The hyperfine ground state of a trapped electron with 52 nuclei

A spin 1/2, S₁, has H = Σ A S₁·I (model values, MHz) with 6 × ³⁵Cl (I = 3/2, A = 60), 6 × ³⁹K (I = 3/2, A = 50), 8 × ²³Na (I = 3/2, A = 30), 8 × ¹⁹F (I = 1/2, A = 6), 12 × ¹⁹F (I = 1/2, A = 4) and 12 × ²³Na (I = 3/2, A = 2). Bound the lowest energy E₀.

Bounds are rounded outwards (lower ones down, upper ones up), term by term in the sums for δ. Errors come from the printed bounds.

E₀ is at least the sum of the minima of H's parts, and for spins a ≤ b a dot product lies between −a(b+1) and ab. Nucleus by nucleus, E₀ ≥ −6×60×(1/2)×(3/2 + 1) − 6×50×(1/2)×(3/2 + 1) − 8×30×(1/2)×(3/2 + 1) − 8×6×(1/2)×(1/2 + 1) − 12×4×(1/2)×(1/2 + 1) − 12×2×(1/2)×(3/2 + 1) = −1227.

Call the groups' total spins S₂ to S₇. A star of bonds has no sign problem, so by Perron–Frobenius the ground state has each at its largest size, K = 6×3/2 = 9 for S₂, 6×3/2 = 9 for S₃, 8×3/2 = 12 for S₄, 8×1/2 = 4 for S₅, 12×1/2 = 6 for S₆ and 12×3/2 = 18 for S₇. Lieb–Mattis gives its total spin, S = |9 + 9 + 12 + 4 + 6 + 18 − 1/2| = 115/2. The collinear state gives E₀ ≤ −(1/2)×(60×9 + 50×9 + 30×12 + 6×4 + 4×6 + 2×18) = −717, and group by group E₀ ≥ −60×(1/2)×(9 + 1) − 50×(1/2)×(9 + 1) − 30×(1/2)×(12 + 1) − 6×(1/2)×(4 + 1) − 4×(1/2)×(6 + 1) − 2×(1/2)×(18 + 1) = −793.

Slice the couplings into nested layers, each with one coupling to a sum of spins S(…):
  10 S₁·S₂ ≥ −10×(1/2)×(9 + 1) = −50
  20 S₁·S(2,3) ≥ −20×(1/2)×(18 + 1) = −190
  24 S₁·S(2,3,4) ≥ −24×(1/2)×(30 + 1) = −372
  2 S₁·S(2,3,4,5) ≥ −2×(1/2)×(34 + 1) = −35
  2 S₁·S(2…6) ≥ −2×(1/2)×(40 + 1) = −41
  2 S₁·S(2…7) ≥ −2×(1/2)×(58 + 1) = −59
So E₀ ≥ −747.

For spin 1/2 and A > 0 the ground state has every group up and the central spin down, mixed with single flip-flops. Its energy is −ΣAK/2 − δ, where the secular equation reads δ = Σ A²K/(2ΣAK + 2δ − A). Here 2ΣAK = 2868 and A²K = 60²×9 = 32400, 50²×9 = 22500, 30²×12 = 10800, 6²×4 = 144, 4²×6 = 96, 2²×18 = 72. The right side falls with δ, so upper and lower bounds alternate, starting from half the largest A:
  δ ≤ 30 gives δ ≥ 32400/2868 + 22500/2878 + 10800/2898 + 144/2922 + 96/2924 + 72/2926 ≥ 11.29 + 7.81 + 3.72 + 0.04 + 0.03 + 0.02 = 22.91
  δ ≥ 22.91 gives δ ≤ 32400/2853.82 + 22500/2863.82 + 10800/2883.82 + 144/2907.82 + 96/2909.82 + 72/2911.82 ≤ 11.36 + 7.86 + 3.75 + 0.05 + 0.04 + 0.03 = 23.09
So E₀ ≥ −(2868/4 + 23.09) = −740.09, and E₀ ≤ −739.91.

From above, couple spins of sizes a and b to c (a ⊗ b → c), step by step. In a coupled state Sᵢ acts as gᵢS(X) (projection theorem), with g = 1 at first. Joining X to Y adds the energy G times the product S(X)·S(Y), where G = Σ A gᵢgⱼ over the bonds between them:
  Align S(2,3,4) to 30: g = 3/10 for spin 9 and 2/5 for spin 12.
  Align S(5,6,7) to 28: g = 1/7 for spin 4, 3/14 for spin 6 and 9/14 for spin 18.
  S₁ with S(2,3,4), 1/2 ⊗ 30 → 59/2: product (899.75 − 0.75 − 930)/2 = −15.5, G = 60×(3/10) + 50×(3/10) + 30×(2/5) = 45, energy −697.5; g scales by (0.75 − 15.5)/899.75 = −1/61 and 62/61.
  S(1,2,3,4) with S(5,6,7), 59/2 ⊗ 28 → 115/2: product (3363.75 − 899.75 − 812)/2 = 826, G = 6×(−1/61)×(1/7) + 4×(−1/61)×(3/14) + 2×(−1/61)×(9/14) = −3/61, energy −2478/61.
So E₀ ≤ −697.5 − 2478/61 < −738.12, with S = 115/2.

Diagonalizing 7 states certifies −740.060 ≤ E₀ ≤ −740.059 MHz. Measured from the upper end, and relative to the 23.059 that it gains below the collinear state, the errors are 2112% for nuclei, 230% for groups, 30% for layers, 0.13% for δ's lower bound on E₀ and 8.4% for the coupled state. At total Sᶻ = 115/2, ⟨Sᶻ⟩ ≈ −0.484 for S₁, 8.992 for S₂, 8.995 for S₃, 11.997 for S₄, 4.000 for S₅, 6.000 for S₆ and 18.000 for S₇.